Casimir bounds for spins 1/2 and 1 on a hexagonal trapezohedron

Sites 1…12 have spin s = 1/2; sites 13, 14 have spin s = 1. H = Σ J Sᵢ·Sⱼ over 24 bonds:
J = 4 on 1–13, 2–14, 3–13, 4–14, 5–13, 6–14, 7–13, 8–14, 9–13, 10–14, 11–13, 12–14
J = −1 on 1–2, 1–12, 2–3, 3–4, 4–5, 5–6, 6–7, 7–8, 8–9, 9–10, 10–11, 11–12
Bound E₀, the lowest of its 36,864 energies, by splitting H into solvable pieces.

Bounds are rounded outwards (lower ones down, upper ones up). Gaps, the slack and its shares come from the printed numbers.

If H is a sum of pieces, E₀ is at least the sum of their lowest eigenvalues. S(A) sums the spins on the sites A, so S(A)² = Σ s(s+1) + 2Σ Sᵢ·Sⱼ. Two such spins of sizes a and b, coupled to c (written a ⊗ b → c), have S(A)·S(B) = [c(c+1) − a(a+1) − b(b+1)]/2. Images are under the 24 symmetries generated by (2 12)(3 11)(4 10)(5 9)(6 8) and (1 2 3 4 5 6 7 8 9 10 11 12)(13 14).

Minimizing each bond, E₀ ≥ −12×(1/2)×(1/2) − 12×4×(1/2)×(1 + 1) = −51. That would need S₁₃·S(1,3,5,7,9,11) = −6×1 = −6, below its minimum −4.

A star is a site with some of its neighbours. A linear program shares the couplings among stars:
  4 S₁₃·S(1,3,5,7,9,11) ≥ −4×1×(3 + 1) = −16; likewise S₁₄·S(2,4,6,8,10,12)
  −S₁·S₂ ≥ −(1/2)×(1/2) = −0.25 [12 images]
So E₀ ≥ −2×16 − 12×0.25 = −35. Bicliques such as S(1,3)·S(2,13) gain nothing.

Any state's mean energy bounds E₀ from above. A collinear state with 13, 14 down satisfies every bond and gives −12×2 − 12×0.25 = −27. In a coupled state Sᵢ acts as gᵢS(A) (projection theorem), with g = 1 at first. Joining A to B adds the energy K times the product S(A)·S(B), where K = Σ J gᵢgⱼ over the bonds between them:
  Align S(1,3,5,7,9,11) to 3: g = 1/6.
  Align S(2,4,6,8,10,12) to 3: g = 1/6.
  S(1,3,5,7,9,11) with S₁₃, 3 ⊗ 1 → 2: product (6 − 12 − 2)/2 = −4, K = 6×4×(1/6) = 4, energy −16; g scales by (12 − 4)/6 = 4/3 and −1/3.
  S(2,4,6,8,10,12) with S₁₄, 3 ⊗ 1 → 2: product (6 − 12 − 2)/2 = −4, K = 6×4×(1/6) = 4, energy −16; g scales by (12 − 4)/6 = 4/3 and −1/3.
  S(1,3,5,7,9,11,13) with S(2,4,6,8,10,12,14), 2 ⊗ 2 → 4: product (20 − 6 − 6)/2 = 4, K = −12×1×(2/9)×(2/9) = −16/27, energy −64/27.
So E₀ ≤ −2×16 − 64/27 = −928/27, with S = 4.

method | certified E₀ | relative gap to −34.461
24 bonds | ≥ −51.000 | 48%
+ 162 stars | ≥ −35.000 | 1.6%
+ 12 bicliques | ≥ −35.000 | 1.6%
+ mixtures of S(A)², S(B)², S(A)·S(B) on pairs, ≤ 6 connected sites, stars or bicliques (<0.1 s) | ≥ −35.000 | 1.6%
SDP, ⟨O†O⟩ ≥ 0 for O linear in the spins (9 moments, <0.1 s) | ≥ −67.788 | 96.7%
SDP, O quadratic (180 moments, 0.3 s) | ≥ −34.473 | 0.035%
collinear | ≤ −27.000 | 22%
coupled | ≤ −34.370 | 0.26%
matrix-product state (30 multiplets kept, S = 4, 1 s) | ≤ −34.461 | 0

Uncertified ⟨Sᵢ·Sⱼ⟩, averaged over images, in the matrix-product state (coupled state in brackets): 0.212 (0.198) on 1–2, −0.665 (−0.667) on 1–13. The last split's slack, −34.461 + 35 = 0.539, divides among its pieces by how far their means in that state (from unrounded correlations) exceed their minima:
piece | mean | minimum | share with images
−S₁·S₂ | −0.2116 | −0.25 | 85%
4 S₁₃·S(1,3,5,7,9,11) | −15.961 | −16 | 14%
Rounding makes the shares total 99%.